Raising a lower bound with batches of operators: two Se–H σ bonds and one lone pair of the molecule O[SeH2]O

The molecule H₄O₂Se (SMILES O[SeH2]O, with its heavy atoms numbered from the left). Bond lengths in Å: Se–H5 1.43; Se–H6 1.45. We keep 6 electrons in 5 localized RHF/def2-SVP orbitals, and freeze the other 48. Filled in the mean field: 1 = σ(Se–H5), 2 = σ(Se–H6), 3 = p(O1). Empty: 4 = σ*(Se–H6), 5 = σ*(Se–H5).

Let a_p and b_p remove an up and a down electron from orbital p, and E_pq = a_p†a_q + b_p†b_q. Then H = Σ h_pq E_pq + ½ Σ (pq|rs) (E_pq E_rs − δ_qr E_ps) is defined by these rounded integrals, with h_pq = h_qp and (pq|rs) = (qp|rs) = (rs|pq). Any others are set to zero. That can drop small repulsion integrals, apart from their mean field, which we add to h. With that and the rounding, this H is only a model of the active space. Energies are in millihartree.
h11 = −2519, h22 = −2477, h33 = −2201, h44 = −1726, h55 = −1726, h12 = −154, h13 = 7, h14 = −77, h15 = −74, h23 = −39, h24 = −78, h25 = −77, h34 = 2, h35 = −6, h45 = −23
(11|11) = 628, (11|22) = 329, (11|33) = 253, (11|44) = 323, (11|55) = 525, (22|22) = 619, (22|33) = 244, (22|44) = 517, (22|55) = 319, (33|33) = 743, (33|44) = 244, (33|55) = 248, (44|44) = 486, (44|55) = 312, (55|55) = 494
(12|12) = 12, (14|14) = 16, (15|15) = 122, (23|23) = 2, (24|24) = 122, (25|25) = 15, (34|34) = 5, (35|35) = 2, (45|45) = 14
(11|12) = 16, (11|13) = 3, (11|14) = 16, (11|15) = −50, (11|23) = 2, (11|24) = 56, (11|25) = 28, (11|34) = 5, (11|35) = −4, (11|45) = 11, (22|12) = 19, (22|13) = 2, (22|14) = 30, (22|15) = 53, (22|23) = −9, (22|24) = −54, (22|25) = 16, (22|34) = 15, (22|45) = 14, (33|12) = 5, (33|14) = 3, (33|15) = 14, (33|23) = 5, (33|24) = 16, (33|25) = 5, (33|34) = −35, (33|35) = 12, (33|45) = 7, (44|12) = 9, (44|14) = 18, (44|15) = 50, (44|23) = −8, (44|24) = −61, (44|25) = 8, (44|34) = 14, (44|45) = 5, (55|12) = 7, (55|13) = 3, (55|14) = 7, (55|15) = −62, (55|23) = 2, (55|24) = 50, (55|25) = 18, (55|34) = 4, (55|35) = −4, (55|45) = 4
(12|14) = 12, (12|15) = 5, (12|24) = 5, (12|25) = 12, (12|45) = 10, (13|15) = −2, (14|15) = 2, (14|24) = −4, (14|25) = 11, (14|45) = 13, (15|24) = 17, (15|25) = −4, (15|35) = 2, (15|45) = −2, (23|24) = 7, (24|25) = 3, (24|34) = −6, (24|45) = −3, (25|45) = 12

E₀ is the lowest energy of this finite-basis H for 6 electrons with total spin 0. ⟨H⟩ is linear in the moments γ_pq = ⟨E_pq⟩ and Γ(pq|rs) = ⟨E_pq E_rs⟩ − δ_qr γ_ps, the spin-free one- and two-electron reduced density matrices (RDMs). As H is real, we can take the state to be real, with γ_pq = γ_qp and Γ(pq|rs) = Γ(rs|pq) = Γ(qp|sr). Minimizing ⟨H⟩ over all values of the moments that meet a chosen set of necessary conditions is a semidefinite program, and gives a lower bound (the variational 2-RDM method, or bootstrap).

Our operators are the excitations E_pq, the triplet excitations M_pq = √6 b_p†a_q, the singlet pairs S_pq = b_q a_p + b_p a_q, the triplet pairs T_pq = √6 a_q a_p, the hole pairs S† and T†, and c_p = √2 a_p and c†. The square roots only clear fractions. Averaging a state over all directions of its spin leaves γ and Γ unchanged, so we always do so, for trial states too. Then γ and Γ determine the averages of our operators' products, through ⟨a_p†a_q⟩ = γ_pq/2, ⟨a_p†b_r†b_s a_q⟩ = [2Γ(pq|rs) + Γ(ps|rq)]/6 and ⟨a_p†a_r†a_s a_q⟩ = [Γ(pq|rs) − Γ(ps|rq)]/6, and the same with a and b exchanged.

The N-representability conditions that we impose are:
- Sum rules, two for the number of electrons and one for the total spin: Σ γ_pp = 6, Σ_r Γ(pq|rr) = 5γ_pq and Σ_r Γ(pr|rq) = −γ_pq.
- The square O†O has ⟨O†O⟩ ≥ 0 for every real combination O of the operators in a chosen basis, so that their moment matrix ⟨A†B⟩ is positive semidefinite. It has a block for each type of operator, and the constant 1 counts as type E. Complete blocks give the P (S, T), Q (S†, T†) and G (E, M) conditions.

For a cubic operator O, the three-body terms cancel in the anticommutator {O†, O} = O†O + OO†, which we take as its square. So ⟨{O†, O}⟩ ≥ 0 is one more condition on the same moments (Erdahl). Cubic operators in the basis get blocks of their own, with entries ⟨{A†, B}⟩. The blocks Ec and Ma hold the products E_pq c_r (spin 1/2) and M_pq a_r (spin 3/2), and if complete they give the T2 condition. Sc and Ta hold S_pq c_r (spin 1/2) and T_pq a_r (spin 3/2), and give T1. Not all are independent, as S_pq c_r + S_qr c_p + S_rp c_q = 0.

This H is small enough to diagonalize, so we do that first. To make a trial state, we take the main kets of the exact lowest state, and optimize and round their amplitudes. This trial state, which we don't normalize, gives an upper bound. In its kets, pq creates the singlet pair a_p†b_q† + a_q†b_p†, and pp creates a_p†b_p†.
ψ = 1000|11 22 33⟩ − 93|11 33 44⟩ − 89|22 33 55⟩ + 12|12 33 45⟩ − 11|12 33 44⟩ − 10|12 33 55⟩ − 9|11 23 44⟩ − 8|11 33 55⟩ − 8|22 33 44⟩ + 8|33 44 55⟩ − 3|11 22 44⟩ + 3|13 22 55⟩ + 2|22 33 45⟩ − |11 22 55⟩ + |11 33 45⟩ + |13 22 44⟩ + |15 22 33⟩ + |23 44 55⟩
Its energy is U ≈ −9151.460, and its correlation energy, counted from its first ket, is 23. The orbitals hold 1.98, 1.98, 2.00, 0.02 and 0.02 electrons. By the gap we mean U minus the lower bound, and by a gain or loss a rise or fall of the lower bound. We also use E₀ to judge our progress and decide when to stop.

We start with every linear and quadratic operator in the basis. The bound is then −9152.212.

For a large molecule, one solve for each operator is too slow, so here we add batches of up to 4. A candidate is an operator or small group that would give its block a negative eigenvalue at the minimizer, and its square is that of the lowest eigenvector. In each round we shortlist up to 80 candidates, by cheap estimates that use ψ. Choices are made before rounding, and ties or very near ties are broken arbitrarily. Gains, losses and computed bounds follow from the rounded gaps, so a very small gain or loss shows as zero. Moments, matrix entries, weights and other diagnostics are each rounded from unrounded values, so they can disagree in the last digits, or show as zero when small. Numbers are computed in floating point unless they are called proved. Proved bounds are rounded outwards, and the windows between them come from the printed numbers, as do percentages. By the minimizer we mean the optimal moments, taken near their analytic centre if they aren't unique.

If a square averages to −v at the minimizer, forcing it up to zero should raise the bound by about kv²/2, where k is its stiffness. A new operator often gains more than that, since it allows other squares too. One extra solve gives the stiffness of every square: 1/k = gᵀ(∇²Φ)⁻¹g, where g is the gradient of that average with respect to the independent moments, and Φ = −μ Σ log det is the interior-point solver's barrier, summed over the blocks and scalar inequalities, at the central path's point with μ = gap/200.

Candidates can overlap, if they push the minimizer the same way. With C_ij = g_iᵀ(∇²Φ)⁻¹g_j, the overlap of two is C_ij/√(C_ii C_jj), and a batch's joint estimate is the maximum of w·v − wᵀCw/2 over weights w ≥ 0. We fill batches in several ways: by violation per operator, by estimate per operator, by whatever adds most to the joint estimate per operator, and by estimate within each of the two most promising blocks, if that gives a full batch that is new. To offset the factors √6, we divide the violations in blocks Ma and Ta by 1.5 before comparing them. We then solve again for each batch and keep the best. The gains of single candidates and pairs are shown only for comparison, and the pairs are mostly those with the lowest and highest overlaps.

The dual solution is a certificate: it writes ⟨H⟩ as the bound plus nonnegative terms, such as weighted squares. A term's slack is its value in ψ, so the slacks add up to the gap and show where the bound, or ψ, falls short. In a tight certificate, an operator's square can therefore have a large weight only if the operator nearly annihilates ψ. A certificate's split into squares isn't unique, so squares that we quote in different places can come from different splits.

Round 1. The gap is 0.752.
Terms with most slack, taking at most one from each block: the square of E11 + 0.97 E55 − 0.55 E22 − 0.91 + … with weight 121 has 0.33; the square of M55 + 0.66 M11 − 0.53 M24 + 0.46 M15 + … with weight 39 has 0.15.
The off-diagonal moments that lower the minimizer's energy most, relative to ψ, are Γ(15|15) = −0.181 (−0.176 in ψ; coefficient 122 in ⟨H⟩, counting every term with this moment), Γ(24|24) = −0.188 (−0.184 in ψ; coefficient 122 in ⟨H⟩), Γ(11|25) = −0.005 (0.000 in ψ; coefficient 56 in ⟨H⟩) and Γ(14|14) = −0.030 (−0.016 in ψ; coefficient 16 in ⟨H⟩).
The candidates in any of the batches:
add | lowest eigenvector of the enlarged matrix | eigenvalue −v | eigenvector's square in ψ | k | kv²/2 | gain
M41a5, M42a4, M51a4, M52a5 | 0.6 M42a4 − 0.6 M52a5 − 0.5 M41a5 − 0.3 M51a4 | −0.0061 | 0.00081 | 51000 | 0.95 | 0.554
S44c1, S45c2, S55c1 | 0.7 S45c2 − 0.7 S55c1 + 0.2 S44c1 | −0.0054 | 0.0013 | 43000 | 0.63 | 0.526
Some pairs of them:
one | other | overlap | gain from both
M41a5, M42a4, M51a4, M52a5 | S44c1, S45c2, S55c1 | 0.83 | 0.555
The batches:
filled by | candidates | sum of estimates | joint estimate | gain
most violated | S44c1, S45c2, S55c1 | 0.63 | 0.63 | 0.526
highest estimates | M41a5, M42a4, M51a4, M52a5 | 0.95 | 0.94 | 0.554
best joint estimate | M41a5, M42a4, M51a4, M52a5 | 0.95 | 0.94 | 0.554
We keep M41a5, M42a4, M51a4 and M52a5. Since M51a4 takes an electron from the nearly empty σ*(Se–H6), and its adjoint takes an electron from the nearly empty σ*(Se–H5), both nearly annihilate ψ, and its square averages to only 0.10 there. The new certificate has M51a4 in the square of M42a4 − 0.82 M52a5 − 0.52 M41a5 − 0.33 M51a4, with weight 68, and its cross terms with M51a4 supply 8.0 of the coefficient 34 of Γ(15|42) in ⟨H⟩.

Round 2. The gap is 0.198.
The candidates in any of the batches:
add | eigenvector | −v | in ψ | k | kv²/2 | gain
M12a4 | 0.7 M52a5 − 0.5 M12a4 − 0.4 M42a4 + 0.3 M41a5 + … | −0.00036 | 0.00043 | 29000 | 0.002 | 0.003
M12a5, M21a5 | 0.7 M21a5 − 0.5 M41a5 − 0.4 M52a5 − 0.1 M51a4 + … | −0.00077 | 0.00035 | 76000 | 0.023 | 0.025
M22a4 | 0.8 M42a4 − 0.4 M52a5 − 0.3 M41a5 + 0.2 M22a4 + … | −0.00014 | 0.00034 | 480000 | 0.005 | 0.010
M24a5 | 0.8 M41a5 − 0.5 M42a4 + 0.3 M52a5 + 0.009 M24a5 + … | −0.00032 | 0.00050 | 150000 | 0.008 | 0.010
M41a4 | 0.7 M42a4 − 0.5 M52a5 − 0.3 M41a5 − 0.06 M41a4 + … | −0.0000087 | 0.00025 | 2500000 | <0.001 | 0.000
M44a5 | 0.7 M44a5 + 0.5 M42a4 − 0.5 M52a5 − 0.3 M41a5 + … | −0.00063 | 0.00015 | 12000 | 0.002 | 0.003
S11c5, S22c5 | S11c5 − 0.1 S22c5 | −0.00039 | 0.000085 | 71000 | 0.005 | 0.005
S25c4, S44c1 | S25c4 − 0.06 S44c1 | −0.00021 | 0.000012 | 130000 | 0.003 | 0.003
Some pairs of them:
one | other | overlap | gain from both
M12a5, M21a5 | M22a4 | 0.46 | 0.029
M22a4 | M41a4 | 0.18 | 0.010
M24a5 | M41a4 | −0.59 | 0.031
S11c5, S22c5 | S25c4, S44c1 | 0.28 | 0.016
The batches:
filled by | candidates | sum of estimates | joint estimate | gain
most violated | M44a5; M12a5, M21a5; M12a4 | 0.027 | 0.028 | 0.034
highest estimates | M12a5, M21a5; M24a5; M22a4 | 0.036 | 0.030 | 0.045
best joint estimate | M12a5, M21a5; M24a5; M41a4 | 0.031 | 0.036 | 0.064
block Sc only | S11c5, S22c5; S25c4, S44c1 | 0.008 | 0.006 | 0.016
We keep M12a5, M21a5, M24a5 and M41a4. The new certificate has M24a5 in the square of M41a5 − 0.64 M21a5 − 0.57 M42a4 + 0.014 M24a5 + …, with weight 50, and its cross terms with M24a5 supply −4.2 of the coefficient −8 of Γ(14|24) in ⟨H⟩.

Round 3. The gap is 0.134.
Slack in each block or other part of the certificate, leaving out any that rounds to zero: E 0.049, M 0.012, S 0.014, S† 0.014, T† 0.019, Ma 0.026.
The candidates in any of the batches:
add | eigenvector | −v | in ψ | k | kv²/2 | gain
M12a4 | 0.7 M52a5 − 0.4 M12a4 + 0.4 M41a5 − 0.4 M42a4 + … | −0.00017 | 0.00026 | 58000 | 0.001 | 0.004
M42a5 | 0.6 M41a5 − 0.6 M41a4 − 0.3 M42a4 − 0.2 M42a5 + … | −0.00048 | 0.00010 | 100000 | 0.012 | 0.017
M44a5 | 0.7 M44a5 + 0.4 M52a5 − 0.4 M42a4 + 0.3 M21a5 + … | −0.00037 | 0.000053 | 49000 | 0.003 | 0.005
M51a5 | 0.7 M51a5 − 0.4 M21a5 − 0.4 M41a5 − 0.4 M52a5 + … | −0.00036 | 0.000060 | 84000 | 0.005 | 0.006
M53a4 | 0.8 M42a4 − 0.6 M52a5 − 0.2 M51a4 − 0.03 M53a4 + … | −0.000063 | 0.00016 | 600000 | 0.001 | 0.003
S12c4, S22c5, S24c5, S25c4 | 0.7 S25c4 − 0.6 S24c5 + 0.4 S12c4 + 0.06 S22c5 | −0.00054 | 0.00030 | 58000 | 0.008 | 0.008
Some pairs of them:
one | other | overlap | gain from both
M12a4 | M44a5 | 0.24 | 0.011
M42a5 | M51a5 | 0.23 | 0.021
M51a5 | M53a4 | −0.15 | 0.010
M53a4 | S12c4, S22c5, S24c5, S25c4 | −0.04 | 0.011
The batches:
filled by | candidates | sum of estimates | joint estimate | gain
most violated | M42a5; M44a5; M51a5; M12a4 | 0.021 | 0.016 | 0.026
highest estimates | M42a5; M51a5; M44a5; M53a4 | 0.021 | 0.018 | 0.026
best joint estimate | M42a5; M51a5; M53a4; M44a5 | 0.021 | 0.018 | 0.026
block Sc only | S12c4, S22c5, S24c5, S25c4 | 0.008 | 0.008 | 0.008
We keep M12a4, M42a5, M44a5 and M51a5. Since M42a5 takes an electron from the nearly empty σ*(Se–H5), and its adjoint puts an electron into the nearly full σ(Se–H6), both nearly annihilate ψ, and its square averages to only 0.10 there. The new certificate has M42a5 in the square of M51a5 − 0.63 M42a4 − 0.59 M41a4 − 0.29 M42a5 + …, with weight 36, and its cross terms with M42a5 supply 8.7 of the coefficient 34 of Γ(15|42) in ⟨H⟩.

Round 4. The gap is 0.108.
Terms with most slack: the square of E15 + 0.42 E22 + 0.4 E44 − 0.53 + … with weight 141 has 0.021; the square of T24† + 0.88 T15† + 0.11 T14† + 0.1 T25† + … with weight 52 has 0.015; the square of M41a5 − 0.75 M42a4 − 0.59 M21a5 + 0.39 M52a5 + … with weight 56 has 0.011.
The candidates in any of the batches:
add | eigenvector | −v | in ψ | k | kv²/2 | gain
M11a5 | 0.7 M51a5 + 0.4 M12a4 − 0.3 M41a4 + 0.3 M11a5 + … | −0.00015 | 0.00012 | 390000 | 0.004 | 0.006
M21a4 | 0.7 M12a4 − 0.5 M41a4 − 0.4 M41a5 + 0.06 M21a4 + … | −0.00012 | 0.000057 | 180000 | 0.001 | 0.004
M22a4 | 0.7 M42a4 − 0.3 M52a5 + 0.3 M51a5 + 0.2 M22a4 + … | −0.000073 | 0.00016 | 600000 | 0.002 | 0.004
M22a5 | 0.6 M51a5 − 0.5 M21a5 + 0.4 M12a4 − 0.3 M22a5 + … | −0.00021 | 0.00014 | 280000 | 0.006 | 0.009
M34a5 | 0.6 M41a5 − 0.5 M42a4 − 0.4 M41a4 − 0.003 M34a5 + … | −0.000044 | 0.000092 | 980000 | 0.001 | 0.002
M43a5 | 0.8 M41a5 − 0.5 M44a5 − 0.2 M52a5 + 0.05 M43a5 + … | −0.00012 | 0.000074 | 370000 | 0.003 | 0.004
S12c4, S22c5, S24c5, S25c4 | 0.7 S25c4 − 0.6 S24c5 + 0.3 S12c4 + 0.06 S22c5 | −0.00018 | 0.00028 | 73000 | 0.001 | 0.002
Some pairs of them:
one | other | overlap | gain from both
M11a5 | M22a5 | 0.68 | 0.011
M21a4 | M22a4 | −0.09 | 0.009
M22a5 | S12c4, S22c5, S24c5, S25c4 | 0.52 | 0.009
M34a5 | M43a5 | −0.13 | 0.008
The batches:
filled by | candidates | sum of estimates | joint estimate | gain
most violated | M22a5; M11a5; M43a5; M21a4 | 0.014 | 0.009 | 0.016
highest estimates | M22a5; M11a5; M43a5; M22a4 | 0.015 | 0.010 | 0.018
best joint estimate | M22a5; M43a5; M34a5; M22a4 | 0.012 | 0.011 | 0.018
block Sc only | S12c4, S22c5, S24c5, S25c4 | 0.001 | 0.001 | 0.002
We keep M22a4, M22a5, M34a5 and M43a5.

Round 5. The gap is 0.090.
The candidates in any of the batches:
add | eigenvector | −v | in ψ | k | kv²/2 | gain
M33a5 | 0.6 M51a5 − 0.5 M44a5 + 0.4 M21a5 − 0.2 M33a5 + … | −0.000043 | 0.000050 | 1100000 | 0.001 | 0.002
M41a2 | 0.6 M42a4 − 0.5 M21a5 + 0.4 M51a5 − 0.007 M41a2 + … | −0.000059 | 0.00018 | 610000 | 0.001 | 0.003
M43a4 | 0.8 M41a5 + 0.3 M51a5 − 0.3 M52a5 − 0.2 M43a4 + … | −0.000090 | 0.00014 | 310000 | 0.001 | 0.002
M51a2 | 0.5 M12a4 + 0.5 M52a5 − 0.4 M21a5 + 0.007 M51a2 + … | −0.000066 | 0.000088 | 510000 | 0.001 | 0.002
M52a4 | 0.7 M41a5 + 0.5 M51a5 + 0.3 M12a4 − 0.2 M52a4 + … | −0.000068 | 0.00014 | 650000 | 0.002 | 0.003
M53a5 | 0.7 M41a5 − 0.4 M52a5 + 0.3 M21a5 + 0.2 M53a5 + … | −0.000073 | 0.00011 | 260000 | 0.001 | 0.001
S14c5, S22c5, S24c1, S55c2 | S14c5 − 0.2 S24c1 − 0.07 S55c2 + 0.019 S22c5 | −0.000063 | 0.000052 | 310000 | 0.001 | 0.001
Some pairs of them:
one | other | overlap | gain from both
M41a2 | S14c5, S22c5, S24c1, S55c2 | 0.41 | 0.003
M43a4 | M53a5 | 0.80 | 0.004
M51a2 | S14c5, S22c5, S24c1, S55c2 | −0.18 | 0.004
The batches:
filled by | candidates | sum of estimates | joint estimate | gain
most violated | M43a4; M53a5; M52a4; M51a2 | 0.005 | 0.004 | 0.010
highest estimates | M52a4; M43a4; M51a2; M41a2 | 0.005 | 0.005 | 0.017
best joint estimate | M52a4; M33a5; M51a2; M43a4 | 0.005 | 0.005 | 0.014
block Sc only | S14c5, S22c5, S24c1, S55c2 | 0.001 | 0.001 | 0.001
We keep M41a2, M43a4, M51a2 and M52a4. To see why M21a5 and M51a2 go together, note that M21a5|11 33 55⟩ = −M51a2|11 22 33⟩. These kets have amplitudes −8 and 1000 in ψ, so they cancel in M21a5 − 0.008 M51a2. Its square averages to 0.00041 in ψ, against 0.00079 for M21a5 alone.

Round 6. The gap is 0.073.
Slack by part: E 0.014, M 0.008, S 0.007, S† 0.008, T† 0.013, Ma 0.023.
Terms with most slack: the square of T24† + 0.81 T15† + 0.23 T34† + 0.11 T14† + … with weight 40 has 0.012; the square of M21a5 − 0.63 M51a5 − 0.58 M41a5 + 0.5 M22a5 + … with weight 47 has 0.010.
The candidates in any of the batches:
add | eigenvector | −v | in ψ | k | kv²/2 | gain
M11a5, M21a4 | 0.7 M11a5 − 0.5 M22a5 + 0.3 M52a5 − 0.2 M21a4 + … | −0.00060 | 0.00021 | 54000 | 0.010 | 0.021
M11a5, M23a4 | 0.7 M22a4 + 0.4 M11a5 − 0.3 M22a5 + 0.3 M51a5 + … | −0.00037 | 0.000089 | 260000 | 0.018 | 0.022
M32a5 | 0.7 M22a5 − 0.4 M12a4 − 0.4 M51a5 − 0.07 M32a5 + … | −0.00021 | 0.00010 | 330000 | 0.007 | 0.009
M42a3 | 0.8 M22a4 − 0.4 M22a5 + 0.3 M42a4 + 0.008 M42a3 + … | −0.00026 | 0.00011 | 250000 | 0.008 | 0.011
M53a4 | 0.8 M41a5 − 0.4 M42a4 − 0.3 M52a4 + 0.04 M53a4 + … | −0.000057 | 0.000089 | 1500000 | 0.002 | 0.003
Some pairs of them:
one | other | overlap | gain from both
M11a5, M23a4 | M32a5 | 0.36 | 0.027
M11a5, M23a4 | M42a3 | 0.68 | 0.036
M32a5 | M53a4 | 0.01 | 0.015
The batches:
filled by | candidates | sum of estimates | joint estimate | gain
most violated | M11a5, M21a4; M42a3; M32a5 | 0.025 | 0.018 | 0.039
highest estimates | M11a5, M23a4; M42a3; M32a5 | 0.033 | 0.020 | 0.038
best joint estimate | M11a5, M23a4; M32a5; M53a4 | 0.027 | 0.021 | 0.031
We keep M11a5, M21a4, M32a5 and M42a3.

With 24 operators added, the bound is −9151.494 and the gap is 0.034. We stop here, because little is left to gain in this way.

To judge what completing one block would gain, we can add up kv²/2 over the negative eigenvectors that it would have at the last minimizer:
block | lowest eigenvalue | Σ kv²/2 | gain
Ec | −0.00019 | 0.020 | 0.019
Ma | −0.00017 | 0.005 | 0.012
Sc | −0.00023 | 0.004 | 0.009
Ta | 0 | 0 | 0.000
Completing every cubic block would leave a gap of 0.015.

The sum-of-squares certificate for the conditions that we chose, rounded to rational numbers and verified in exact arithmetic, proves E₀ ≥ −9151.495. These are some of its main squares:
weight | operator | slack
302 | E15 + 0.13 E24 + 0.11 E25 − 0.21 + … | 0.007
178 | S22† + 0.33 S12† + 0.12 S24† + 0.09 S44† + … | 0.003
86 | M21a5 − 0.39 M41a5 + 0.35 M22a5 + 0.29 M42a4 + … | 0.001
62 | M41a5 + 0.37 M42a4 + 0.23 M22a4 + 0.15 M12a4 + … | 0.002
49 | M51a5 − 0.58 M22a5 − 0.55 M41a4 + 0.44 M11a5 + … | 0.003
35 | M22a4 − 0.73 M22a5 + 0.37 M11a5 + 0.33 M41a4 + … | 0.001
Note that S22†|11 33 44⟩ = S44†|11 22 33⟩. These kets have amplitudes −93 and 1000 in ψ, so they cancel in S22† + 0.093 S44†. Its square averages to 0.00027 in ψ, against 0.034 for S22† alone.

With the trial state, we have proved −9151.495 ≤ E₀ ≤ −9151.460, a window of 0.035, or 0.15% of ψ's correlation energy. Our earlier diagonalization gave E₀ ≈ −9151.475, so the lower bound is off by 0.020 and the upper by 0.015.